CH₃⁸⁺ as a flat trigonal pyramid: a lower bound from the local energy of a combination of Slater functions

An electron moves around these fixed nuclei, with positions (x, y, z) in bohr:
  1: charge 6 at (0, 0, 0.003)
  2: charge 1 at (0.46, 0, −0.197)
  3: charge 1 at (−0.23, 0.398, −0.197)
  4: charge 1 at (−0.23, −0.398, −0.197)
E is the ground-state energy. In atomic units, without the constant repulsion between the nuclei, H = −∇²/2 + V, where V is the sum over the nuclei of −(charge)/(distance from the nucleus). Write Δ for ∇².
A variational calculation with many Gaussians gives E ≈ −23.967 (computed). The task is to prove a lower bound without a basis set.

Terms that are alike share a coefficient, and are written as sums:
  Σ is over all the nuclei
  Σ_A is over nucleus 1
  Σ_B is over nuclei 2, 3 and 4
  Σ_K is over the pairs (1, 2), (1, 3) and (1, 4), 0.50 apart
Inside a sum, a is the electron's distance from the first nucleus and b from the second. So |∇a| = 1 and Δa = 2/a, and c = ∇a·∇b is the cosine of the angle between the directions to the two nuclei. Also r² = x² + y² + z².

For a positive function P, which may have cusps but no kink across a surface, the local energy of φ = P is
  W = Hφ/φ = V − ΔP/(2P).
For any state ψ, integration by parts gives ⟨ψ|H − W|ψ⟩ = ∫|∇ψ − ψ∇φ/φ|²/2 ≥ 0, so E ≥ inf W (Barta's inequality). If P is a linear combination of fixed functions, W ≥ a given bound is one linear constraint on the coefficients for each point, so the best bound comes from linear programs, and needs no integrals. Only a few constraints are active. Adding a multiple of f to P changes W at the rate ((V − W)f − Δf/2)/P. The sum of these rates, weighted by the active constraints' Lagrange multipliers, is the rate at which the best bound starts to change, so it gives the coefficient's sign. The exception is an f that outgrows P far away, as a negative coefficient would then make P negative. Limits are for ε → 0⁺. Where W diverges, the constraint is that its leading coefficient is not negative, and the rates are those of that coefficient. The rates use the printed coefficients. Multipliers and optimized values are only computed. The multipliers add up to 1, apart from those where W diverges, and negligible ones are left out. “Proved” means that P > 0 and W ≥ the bound were verified for all configurations by interval arithmetic on boxes, with 1/r as a coordinate far away, and with each pole bounded through its coefficient. Proved bounds are rounded down, and the gaps and their percentages come from the bounds and E as printed.

Far away, W tends to −k²/2 if P falls off as exp(−kr), so the bound can only approach E if k ≤ √(−2E) ≈ 6.92. Start with equal orbitals on all the nuclei, P = Σ(exp(−6a)). At a nucleus, W has a pole with coefficient 6/P minus the charge. For one nucleus of each kind:
  nucleus 1: P ≈ 1.148, coefficient −0.774
  nucleus 2: P ≈ 1.066, coefficient 4.629
A negative pole leaves W unbounded below, so this gives no bound.

Each new term comes from a scan of simple ones, with exponents and constants sized from the variational calculation. Every candidate in turn is added, with all the coefficients roughly optimized, and is set aside if that fails or makes them very large. One of the rest is picked by how close its bound comes to the computed E, with a penalty for a long formula. The other candidates shown are sampled afterwards, favouring those that gain, but leaving out any that beat it or nearly tie. Pairs of the candidates shown are tried too, though some may be skipped. A pair is kept only if it looks clearly better than those tried that include the term picked and have no tiny coefficient. The search also tries dropping a term that it added earlier. These tries are reported only when they are adopted.

Round 1. About 60 candidates are tried for a term βf, including these:
  f = Σ_A(exp(−6a)/(0.2 + a)), Δf = Σ_A((−12/(a(0.2 + a)) + 36/(0.2 + a) − 2/(a(0.2 + a)²) + 12/(0.2 + a)² + 2/(0.2 + a)³) exp(−6a)).
  f = Σ_K((a − b)² exp(−3a − 3b)), Δf = Σ_K((4(a − b)/a − 6(a − b)²/a − 4(a − b)/b − 6(a − b)²/b + 4(1 − c) + 18(1 + c)(a − b)²) exp(−3a − 3b)).
  f = Σ_A(a² exp(−10a)), Δf = Σ_A((6 − 60a + 100a²) exp(−10a)).
  f = Σ_A(a² exp(−20a)), Δf = Σ_A((6 − 120a + 400a²) exp(−20a)).
  f = Σ_K(exp(−3a − 6b)), Δf = Σ_K((−6/a − 12/b + 45 + 36c) exp(−3a − 6b)).
With all the coefficients optimized again:
  f | best β | bound
  Σ_A(exp(−6a)/(0.2 + a)) | 0.41 | −32
  Σ_K((a − b)² exp(−3a − 3b)) | 5.4 | −34
  Σ_A(a² exp(−10a)) | no bound
  Σ_A(a² exp(−20a)) | no bound
  Σ_K(exp(−3a − 6b)) | −2.0 | −49
Keep Σ_A(exp(−6a)/(0.2 + a)), so that P = Σ(exp(−6a)) + β Σ_A(exp(−6a)/(0.2 + a)).
With β = 0.4, E ≥ −32.2 is proved, which leaves a gap of 8.2 to the computed E.
At the optimum, the active constraint is:
  (1) (−0.01, 0, −0.17), 0.17 from nucleus 1: multiplier 1

Round 2. About 60 candidates are tried for a term γf, including these:
  f = Σ_K(a exp(−6b)), Δf = Σ_K((2/a − 12a/b + 36a − 12c) exp(−6b)). It outgrows P far away, so γ ≥ 0.
  f = Σ_B(exp(−6a)), Δf = Σ_B((36 − 12/a) exp(−6a)).
  f = Σ_A(exp(−20a)), Δf = Σ_A((400 − 40/a) exp(−20a)).
  f = exp(−10√(0.1 + r²)), Δf = (100r²/(0.1 + r²) + 10r²/((0.1 + r²)√(0.1 + r²)) − 30/√(0.1 + r²)) exp(−10√(0.1 + r²)).
With all the coefficients optimized again:
  f | rate at (1) | best γ | bound
  Σ_K(a exp(−6b)) | −1.8 | no gain (meaning under about 1% of what is left to gain)
  Σ_B(exp(−6a)) | −2.9 | −0.95 | −25.5
  Σ_A(exp(−20a)) | −3.2 | −0.98 | −30.3
  exp(−10√(0.1 + r²)) | 0.55 | 17 | −27.7
Keep Σ_B(exp(−6a)), so that P = Σ(exp(−6a)) + β Σ_A(exp(−6a)/(0.2 + a)) + γ Σ_B(exp(−6a)).
With γ = −0.95 and β = 0.002, E ≥ −25.51 is proved, which leaves a gap of 1.5.
At the optimum, the active constraints are:
  (1) (−0.115, 0.199, −0.136), 0.24 from nucleus 3: multiplier 1
  (2) (ε, 0, 0.003), on nucleus 1: the coefficient of 1/ε in W, multiplier 0.75

Round 3. About 55 candidates are tried for a term δf, including these:
  f = Σ_K((a² − b²) exp(−10a)), Δf = Σ_K((−60a + 20b²/a + 100a² − 100b² + 40bc) exp(−10a)).
  f = Σ_K((a − b)² exp(−3a − 3b)).
  f = Σ_K(exp(−4.8a − 1.2b)), Δf = Σ_K((−9.6/a − 2.4/b + 1.44(17 + 8c)) exp(−4.8a − 1.2b)).
  f = Σ_K(exp(−6a)/(0.5 + b)), Δf = Σ_K((−12/(a(0.5 + b)) + 36/(0.5 + b) − 2/(b(0.5 + b)²) + 12c/(0.5 + b)² + 2/(0.5 + b)³) exp(−6a)).
  f = Σ_K((a + b)² exp(−3a − 3b)), Δf = Σ_K((4(a + b)/a − 6(a + b)²/a + 4(a + b)/b − 6(a + b)²/b + 4(1 + c) − 24(1 + c)(a + b) + 18(1 + c)(a + b)²) exp(−3a − 3b)). It outgrows P far away, so δ ≥ 0.
With all the coefficients optimized again:
  f | rates at (1), (2) | weighted sum | best δ | bound
  Σ_K((a² − b²) exp(−10a)) | 5.2, −3.0 | 3.0 | 0.076 | −25.37
  Σ_K((a − b)² exp(−3a − 3b)) | −3.7, 0.16 | −3.6 | −0.14 | −25.11
  Σ_K(exp(−4.8a − 1.2b)) | 11, −1.9 | 9.6 | 0.13 | −24.95
  Σ_K(exp(−6a)/(0.5 + b)) | 11, −0.016 | 11 | 0.18 | −24.68
  Σ_K((a + b)² exp(−3a − 3b)) | −1.6, −1.2 | −2.5 | no gain
Keep Σ_K(exp(−6a)/(0.5 + b)), so that P = Σ(exp(−6a)) + β Σ_A(exp(−6a)/(0.2 + a)) + γ Σ_B(exp(−6a)) + δ Σ_K(exp(−6a)/(0.5 + b)).
With δ = 0.2, γ = −0.97 and β = 0.002, E ≥ −24.69 is proved, which leaves a gap of 0.72.
At the optimum, the active constraints are:
  (1) (−0.092, 0.153, −0.314), 0.30 from nucleus 3: multiplier 0.96
  (2) (0, 0, 0.03), 0.027 from nucleus 1: multiplier 0.04

Round 4. So far k = 6. Try other values in P = Σ(exp(−ka)) + β Σ_A(exp(−ka)/(0.2 + a)) + γ Σ_B(exp(−ka)) + δ Σ_K(exp(−ka)/(0.5 + b)), optimizing the coefficients for each:
  k = 4.9: set aside (meaning that the optimization failed, or made a coefficient far larger)
  k = 5.5: set aside
  k = 6: −24.68
  k = 6.5: −26.12
  k = 6.9: −27.41
So k stays at 6.

Round 5. About 55 candidates are tried for a term ηf, including these:
  f = Σ_K((a² − b²) exp(−20a)), Δf = Σ_K((−120a + 40b²/a + 400a² − 400b² + 80bc) exp(−20a)).
  f = Σ_A(exp(−20a)).
  f = z exp(−6√(0.1 + r²))/(0.1 + r²), Δf = (−30z/((0.1 + r²)√(0.1 + r²)) − 10z/(0.1 + r²)² + 36r²z/(0.1 + r²)² + 30r²z/((0.1 + r²)²√(0.1 + r²)) + 8r²z/(0.1 + r²)³) exp(−6√(0.1 + r²)).
  f = z exp(−10√(0.1 + r²)), Δf = (100r²z/(0.1 + r²) + 10r²z/((0.1 + r²)√(0.1 + r²)) − 50z/√(0.1 + r²)) exp(−10√(0.1 + r²)).
  f = Σ_A(a² exp(−20a)).
  f = Σ_K((b² − a²) exp(−10b)), Δf = Σ_K((20a²/b − 60b − 100a² + 40ac + 100b²) exp(−10b)).
  f = Σ_A(a exp(−10a)), Δf = Σ_A((2/a − 40 + 100a) exp(−10a)).
With all the coefficients optimized again:
  f | rates at (1), (2) | weighted sum | best η | bound
  Σ_K((a² − b²) exp(−20a)) | 0.27, −120 | −4.5 | −0.057 | −24.58
  Σ_A(exp(−20a)) | −0.52, 140 | 5.1 | 0.020 | −24.65
  z exp(−6√(0.1 + r²))/(0.1 + r²) | −6.7, −3.5 | −6.6 | −0.035 | −24.51
  z exp(−10√(0.1 + r²)) | −0.26, −0.12 | −0.25 | −1.3 | −24.43
  Σ_A(a² exp(−20a)) | −0.027, −0.71 | −0.054 | −2.4 | −24.62
  Σ_K((b² − a²) exp(−10b)) | 1.9, −0.67 | 1.8 | 0.042 | −24.60
  Σ_A(a exp(−10a)) | −0.056, −13 | −0.57 | −0.38 | −24.57
Keep z exp(−10√(0.1 + r²)), so that P = Σ(exp(−6a)) + β Σ_A(exp(−6a)/(0.2 + a)) + γ Σ_B(exp(−6a)) + δ Σ_K(exp(−6a)/(0.5 + b)) + ηz exp(−10√(0.1 + r²)).
With η = −1.3, δ = 0.1, γ = −0.962 and β = 0.002, E ≥ −24.45 is proved, which leaves a gap of 0.48.
At the optimum, the active constraints are:
  (1) (0, 0, 0.104), 0.10 from nucleus 1: multiplier 0.591
  (2) (−0.17, 0.2, −0.19), 0.21 from nucleus 3: multiplier 0.4
  (3) (0, 0, 0.05), 0.047 from nucleus 1: multiplier 0.009

Round 6. About 50 candidates are tried for a term ζf, including these:
  f = Σ_A(a² exp(−20a)).
  f = Σ_K((a² − b²) exp(−10a)).
  f = Σ_K(exp(−5a − 5b)), Δf = Σ_K((−10/a − 10/b + 50 + 50c) exp(−5a − 5b)).
  f = z exp(−10√(0.05 + r²)), Δf = (100r²z/(0.05 + r²) + 10r²z/((0.05 + r²)√(0.05 + r²)) − 50z/√(0.05 + r²)) exp(−10√(0.05 + r²)).
  f = z exp(−6√(0.1 + r²))/(0.1 + r²).
With all the coefficients optimized again:
  f | rates at (1), (2), (3) | weighted sum | best ζ | bound
  Σ_A(a² exp(−20a)) | 0.11, −0.036, −0.34 | 0.048 | 0.49 | −24.42
  Σ_K((a² − b²) exp(−10a)) | −10, 3.5, −35 | −4.8 | −0.042 | −24.38
  Σ_K(exp(−5a − 5b)) | −3.4, 9.3, −5.3 | 1.7 | 0.089 | −24.30
  z exp(−10√(0.05 + r²)) | 0.61, −0.35, −0.017 | 0.22 | 1.5 | −24.24
  z exp(−6√(0.1 + r²))/(0.1 + r²) | 7.2, −5.9, −1.2 | 1.9 | 0.15 | −24.26
Keep z exp(−10√(0.05 + r²)), so that P = Σ(exp(−6a)) + β Σ_A(exp(−6a)/(0.2 + a)) + γ Σ_B(exp(−6a)) + δ Σ_K(exp(−6a)/(0.5 + b)) + ηz exp(−10√(0.1 + r²)) + ζz exp(−10√(0.05 + r²)).
With ζ = 1.4, η = −4, δ = 0.156, γ = −0.967 and β = 0.003, E ≥ −24.26 is proved, which leaves a gap of 0.29.
At the optimum, the active constraints are:
  (1) (−0.284, 0.165, −0.147), 0.24 from nucleus 3: multiplier 0.48
  (2) (0, 0, 0.25), 0.25 from nucleus 1: multiplier 0.25
  (3) (0, 0, −0.14), 0.14 from nucleus 1: multiplier 0.18
  (4) (0, 0, 0.053), 0.050 from nucleus 1: multiplier 0.09

Round 7. About 50 candidates are tried for a term κf, including these:
  f = Σ_K((b² − a²) exp(−10b)).
  f = Σ_K((a − b)² exp(−3a − 3b)).
  f = Σ_A(a exp(−6a)), Δf = Σ_A((2/a − 24 + 36a) exp(−6a)). It outgrows P far away, so κ ≥ 0.
  f = Σ_K((a² − b²) exp(−20a)).
  f = Σ_K((b² − a²) exp(−20b)), Δf = Σ_K((40a²/b − 120b − 400a² + 80ac + 400b²) exp(−20b)).
  f = Σ_A(a³ exp(−6a)), Δf = Σ_A((12a − 48a² + 36a³) exp(−6a)). It outgrows P far away, so κ ≥ 0.
With all the coefficients optimized again:
  f | rates at (1), (2), (3), (4) | weighted sum | best κ | bound
  Σ_K((b² − a²) exp(−10b)) | 3.9, −0.067, −0.027, −0.38 | 1.8 | 0.037 | −24.182
  Σ_K((a − b)² exp(−3a − 3b)) | −2.1, 0.57, 0.29, 2.5 | −0.59 | −0.046 | −24.231
  Σ_A(a exp(−6a)) | 1.8, 1.7, −0.68, −9.5 | 0.31 | no gain
  Σ_K((a² − b²) exp(−20a)) | 0.37, 2.4, 6.5, −35 | −1.2 | −0.011 | −24.236
  Σ_K((b² − a²) exp(−20b)) | 0.96, −0.0011, −0.0070, −0.0040 | 0.46 | 0.022 | −24.236
  Σ_A(a³ exp(−6a)) | 0.087, −0.26, −0.32, −0.17 | −0.096 | no gain
Keep Σ_K((b² − a²) exp(−10b)), so that P = Σ(exp(−6a)) + β Σ_A(exp(−6a)/(0.2 + a)) + γ Σ_B(exp(−6a)) + δ Σ_K(exp(−6a)/(0.5 + b)) + ηz exp(−10√(0.1 + r²)) + ζz exp(−10√(0.05 + r²)) + κ Σ_K((b² − a²) exp(−10b)).
With κ = 0.036, ζ = 1.1, η = −3.4, δ = 0.135, γ = −0.973 and β = 0.0023, E ≥ −24.19 is proved, which leaves a gap of 0.22.

In all, P = Σ(exp(−6a)) + 0.0023 Σ_A(exp(−6a)/(0.2 + a)) − 0.973 Σ_B(exp(−6a)) + 0.135 Σ_K(exp(−6a)/(0.5 + b)) − 3.4z exp(−10√(0.1 + r²)) + 1.1z exp(−10√(0.05 + r²)) + 0.036 Σ_K((b² − a²) exp(−10b))
gives E ≥ −24.19. The gap is 0.93% of the binding energy, −E.